A local energy with a node for a linear rotor in an axial field

(a) A linear rotor has H = L² + V with V = −2 cos²θ − cos³θ, in units of its rotational constant. E₀ < E₁ < … are its levels with L_z = 2. Bound the excited level E₁.
(b) As in (a), with V = −2 cos²θ − 4 cos³θ.
(c) As in (a), with V = −2 cos²θ − 6 cos³θ.

Bounds are rounded outwards (lower ones down, upper ones up). Gaps and percentages come from the rounded numbers as printed.

(a) Writing ψ = f(θ) sin²θ e^(2iϕ) turns H into −∇² + V on f, where ∇²f = f″ + 5f′ cot θ, with weight sin⁵θ, and V gains the constant 6. With c = cos θ ∈ [−1, 1] and the constant 6 included, V = −c³ − 2c² + 6.

Let ξ = P exp(−∫W dθ) have one node in 0 < θ < π. States that vanish at ξ's node form a subspace of codimension one, on which Barta's argument works on each side, so E₁ ≥ inf U with U = Hξ/ξ = V + div W − W² + (2WP′ − ∇²P)/P and div W = W′ + 5W cot θ. W is chosen to cancel the pole, and primes mean d/dθ.

Take P = c − 1/20 and W = (20/133) sin θ. Then
  2WP′ − ∇²P = 40c²/133 + 6c − 40/133 = (40c/133 + 800/133)(c − 1/20)
  V + div W − W² = −c³ − 34978c²/17689 + 120c/133 + 105734/17689
  U = −c³ − 34978c²/17689 + 160c/133 + 212134/17689
  U − 49/5 = (c + 1)[(1 − c)(c + 34978/17689) + 27/133] + 8/665 ≥ 0
so E₁ ≥ 49/5 = 9.8.

Upper bound. The eigenvalues of H on any two-dimensional subspace, its Ritz values, lie above E₀ and E₁ in turn. Take φ = 1 and the orthogonal χ = c. Matrix elements are taken as (g, Hh) = ∫(g′h′ + Vgh). Averaging over the normalized measure, ⟨cⁿ⁺²⟩/⟨cⁿ⟩ = (n + 1)/(n + 7) and odd moments vanish, so ⟨c²⟩ = 1/7 and ⟨c⁴⟩ = 1/21. Then
  (φ, Hφ) = ⟨−c³ − 2c² + 6⟩ = −2/7 + 6 = 40/7
  (φ, Hχ) = ⟨−c⁴ − 2c³ + 6c⟩ = −1/21
  (χ, Hχ) = ⟨−c⁵ − 2c⁴ + 5c² + 1⟩ = −2/21 + 5/7 + 1 = 34/21
  ‖χ‖² = ⟨c²⟩ = 1/7
The Ritz values solve (E − 40/7)(E − 34/3) = 1/63, so E₀ ≤ 179/21 − √((59/21)² + 1/63) < 5.712 and E₁ ≤ 179/21 + √((59/21)² + 1/63) < 11.337.

So 9.800 ≤ E₁ ≤ 11.337, a gap of 27% of the spacing E₁ − E₀ (5.62). Numerically (uncertified) E₁ ≈ 11.3196. On the same scale the lower bound misses it by 27%, and the upper by 0.31%.

(b) With c = cos θ ∈ [−1, 1] and the constant 6 included, V = −4c³ − 2c² + 6.

Take P = c − 1/6 and W = (18/35) sin θ. Then
  2WP′ − ∇²P = 36c²/35 + 6c − 36/35 = (36c/35 + 216/35)(c − 1/6)
  V + div W − W² = −4c³ − 2126c²/1225 + 108c/35 + 7026/1225
  U = −4c³ − 2126c²/1225 + 144c/35 + 14586/1225
  U − 47/5 = −4c³ − 2126c²/1225 + 144c/35 + 3071/1225 = (c + 3/4)²(5224/1225 − 4c) + (53/490 − 159c/4900) ≥ 0
so E₁ ≥ 47/5 = 9.4.

Take P = c − 1/8 and W = (c/3 + 19/56) sin θ. Then
  2WP′ − ∇²P = 2c³/3 + 19c²/28 + 16c/3 − 19/28 = (2c²/3 + 16c/21 + 38/7)(c − 1/8)
  V + div W − W² = c⁴/9 − 317c³/84 + 9521c²/28224 + 38c/21 + 52229/9408
  U = c⁴/9 − 317c³/84 + 28337c²/28224 + 18c/7 + 103301/9408
  U − 41/4 = (c + 3/8)²[(1 − c)(236/63 − c/9) + 1/98] + (c + 1)(c/8 + 1615/9408) + 569/18816 ≥ 0
so E₁ ≥ 41/4 = 10.25.

Upper bound. Take φ = 1 and the orthogonal χ = c. Averaging over the normalized measure, ⟨cⁿ⁺²⟩/⟨cⁿ⟩ = (n + 1)/(n + 7) and odd moments vanish, so ⟨c²⟩ = 1/7 and ⟨c⁴⟩ = 1/21. Then
  (φ, Hφ) = ⟨−4c³ − 2c² + 6⟩ = −2/7 + 6 = 40/7
  (φ, Hχ) = ⟨−4c⁴ − 2c³ + 6c⟩ = −4/21
  (χ, Hχ) = ⟨−4c⁵ − 2c⁴ + 5c² + 1⟩ = −2/21 + 5/7 + 1 = 34/21
  ‖χ‖² = ⟨c²⟩ = 1/7
The Ritz values solve (E − 40/7)(E − 34/3) = 16/63, so E₀ ≤ 179/21 − √((59/21)² + 16/63) < 5.67 and E₁ ≤ 179/21 + √((59/21)² + 16/63) < 11.38.

So 10.25 ≤ E₁ ≤ 11.38, a gap of 20% of the spacing E₁ − E₀ (5.60). Numerically (uncertified) E₁ ≈ 11.250. On the same scale the lower bounds 9.40 and 10.25 miss it by 33% and 18%, and the upper by 2.3%.

(c) With c = cos θ ∈ [−1, 1] and the constant 6 included, V = −6c³ − 2c² + 6.

Take P = c − 1/5 and W = (5/8) sin θ. Then
  2WP′ − ∇²P = 5c²/4 + 6c − 5/4 = (5c/4 + 25/4)(c − 1/5)
  V + div W − W² = −6c³ − 103c²/64 + 15c/4 + 359/64
  U = −6c³ − 103c²/64 + 5c + 759/64
  U − 37/4 = −6c³ − 103c²/64 + 5c + 167/64 = (1 − c)[6(c + 487/768)² + 19343/98304] ≥ 0
so E₁ ≥ 37/4 = 9.25.

Upper bound. Take φ = 1 and the orthogonal χ = c. Averaging over the normalized measure, ⟨cⁿ⁺²⟩/⟨cⁿ⟩ = (n + 1)/(n + 7) and odd moments vanish, so ⟨c²⟩ = 1/7 and ⟨c⁴⟩ = 1/21. Then
  (φ, Hφ) = ⟨−6c³ − 2c² + 6⟩ = −2/7 + 6 = 40/7
  (φ, Hχ) = ⟨−6c⁴ − 2c³ + 6c⟩ = −2/7
  (χ, Hχ) = ⟨−6c⁵ − 2c⁴ + 5c² + 1⟩ = −2/21 + 5/7 + 1 = 34/21
  ‖χ‖² = ⟨c²⟩ = 1/7
The Ritz values solve (E − 40/7)(E − 34/3) = 4/7, so E₀ ≤ 179/21 − √((59/21)² + 4/7) < 5.62 and E₁ ≤ 179/21 + √((59/21)² + 4/7) < 11.44.

So 9.25 ≤ E₁ ≤ 11.44, a gap of 39% of the spacing E₁ − E₀ (5.58). Numerically (uncertified) E₁ ≈ 11.160. On the same scale the lower bound misses it by 34%, and the upper by 5.0%.